Ground state of a quantum graph with two independent loops and four Dirichlet ends

The wires are AB, BC, BD, DE, DF, FH, GI, GJ, HL, IL, JK, JL, FO of length 1; EG, EO, HO, IO of length 2. On each, the Hamiltonian is −d²/dx². At an end marked O, ψ = 0. At the vertices A to L, ψ is continuous and its outgoing slopes add up to zero. Bound the lowest level λ₁.

Bounds are rounded outwards (lower ones down, upper ones up), and the tabulated energies are rounded up. Gaps come from the printed bounds.

The total length is 21, and cutting AB, BC, BD or JK would isolate a part from O, so rearrangement onto an interval with one free end gives λ₁ ≥ π²/1764 ≥ 0.00559.

The torsion function w solves −w″ = 1. Its vertex values, named after the vertices, obey Σ(own − neighbour's)/ℓ = Σℓ/2, summed over a vertex's wires, of lengths ℓ:

2A − 2B = 1
−2A + 6B − 2C − 2D = 3
−2B + 2C = 1
−2B + 6D − 2E − 2F = 3
−2D + 4E − G = 5
−2D + 6F − 2H = 3
−E + 5G − 2I − 2J = 4
−2F + 5H − 2L = 4
−2G + 5I − 2L = 4
−2G + 6J − 2K − 2L = 3
−2J + 2K = 1
−2H − 2I − 2J + 6L = 3

So (A, B, C, D, E, F, G, H, I, J, K, L) = (2331, 2234, 2331, 1749, 1606, 1116, 1956, 1308, 1644, 2055, 2152, 1766)/194.

wire | ℓ | w, with x from the first end | maximum | ∫w | ∫w²
AB | 1 | 2331/194 − x²/2 | 12.015 at A | 11.85 | 140.4
BC | 1 | 1117/97 + x − x²/2 | 12.015 at C | 11.85 | 140.4
BD | 1 | 1117/97 − 2x − x²/2 | 11.52 at B | 10.35 | 107.6
DE | 1 | 1749/194 − 23x/97 − x²/2 | 9.015 at D | 8.73 | 76.3
DF | 1 | 1749/194 − 268x/97 − x²/2 | 9.015 at D | 7.47 | 56.6
EG | 2 | 803/97 + 369x/194 − x²/2 | 10.09 at x = 369/194 | 19.03 | 181.6
FH | 1 | 558/97 + 289x/194 − x²/2 | 6.742 at H | 6.33 | 40.2
GI | 1 | 978/97 − 215x/194 − x²/2 | 10.08 at G | 9.36 | 87.9
GJ | 1 | 978/97 + 98x/97 − x²/2 | 10.59 at J | 10.42 | 108.6
HL | 1 | 654/97 + 555x/194 − x²/2 | 9.103 at L | 8.01 | 64.6
IL | 1 | 822/97 + 219x/194 − x²/2 | 9.103 at L | 8.87 | 78.7
JK | 1 | 2055/194 + x − x²/2 | 11.09 at K | 10.93 | 119.4
JL | 1 | 2055/194 − 96x/97 − x²/2 | 10.59 at J | 9.93 | 98.8
EO | 2 | 803/97 − 609x/194 − x²/2 | 8.278 at E | 8.95 | 51.5
FO | 1 | 558/97 − 1019x/194 − x²/2 | 5.753 at F | 2.96 | 11.5
HO | 2 | 654/97 − 230x/97 − x²/2 | 6.742 at H | 7.41 | 35.1
IO | 2 | 822/97 − 314x/97 − x²/2 | 8.474 at I | 9.14 | 53.8

For a positive function, the least value of −w″/w is a lower bound (Barta), so λ₁ ≥ 1/max w ≥ 0.08322. As a trial state, w gives λ₁ ≤ ∫w/∫w² ≈ 161.6/1453, at most 0.1113.

Grounding one more vertex (ψ = 0 there) gives a lowest level of at most λ₂. The new torsion function peaks at 9.835 for A, 9.289 for B, 9.835 for C, 8.287 for D, 7.621 for E, 8.676 for F, 8.952 for G, 9.392 for H, 9.770 for I, 9.564 for J, 10.53 for K and 9.416 for L. With E grounded it has A = 9951/1502, B = 4600/751, C = 9951/1502, D = 5445/1502, F = 2441/751, G = 4451/751, H = 3474/751, I = 4278/751, J = 10695/1502, K = 5723/751, L = 4742/751 and peaks at K, so Barta gives λ₂ ≥ 0.131.

The energy of w is 161.6/1453 ≈ 0.1112, and its variance is 21/1453 − 0.1112² ≈ 0.002087. Temple's bound is 0.1112 − 0.002087/(0.131 − 0.1112), so λ₁ ≥ 0.0057, no better than Barta's 0.08322. Each further step solves −v″ = w and replaces w by v. The table gives its energy and variance, and Temple's bound both with λ₂ ≥ 0.131 and with λ₂ ≥ 0.22, which an exact count of levels proves.

step | upper | variance | lower, with 0.131 | with 0.22 | smaller gap/upper | time so far
1 | 0.11121 | 0.002087 | 0.0057 | 0.0920 | 17% | <1 ms
2 | 0.109605 | 2.71×10⁻⁵ | 0.10833 | 0.10935 | 0.23% | 2 ms
3 | 0.1094931 | 3.67×10⁻⁶ | 0.109322 | 0.109459 | 0.031% | 5 ms
4 | 0.10946933 | 8.5544×10⁻⁷ | 0.1094295 | 0.1094615 | 0.0072% | 7 ms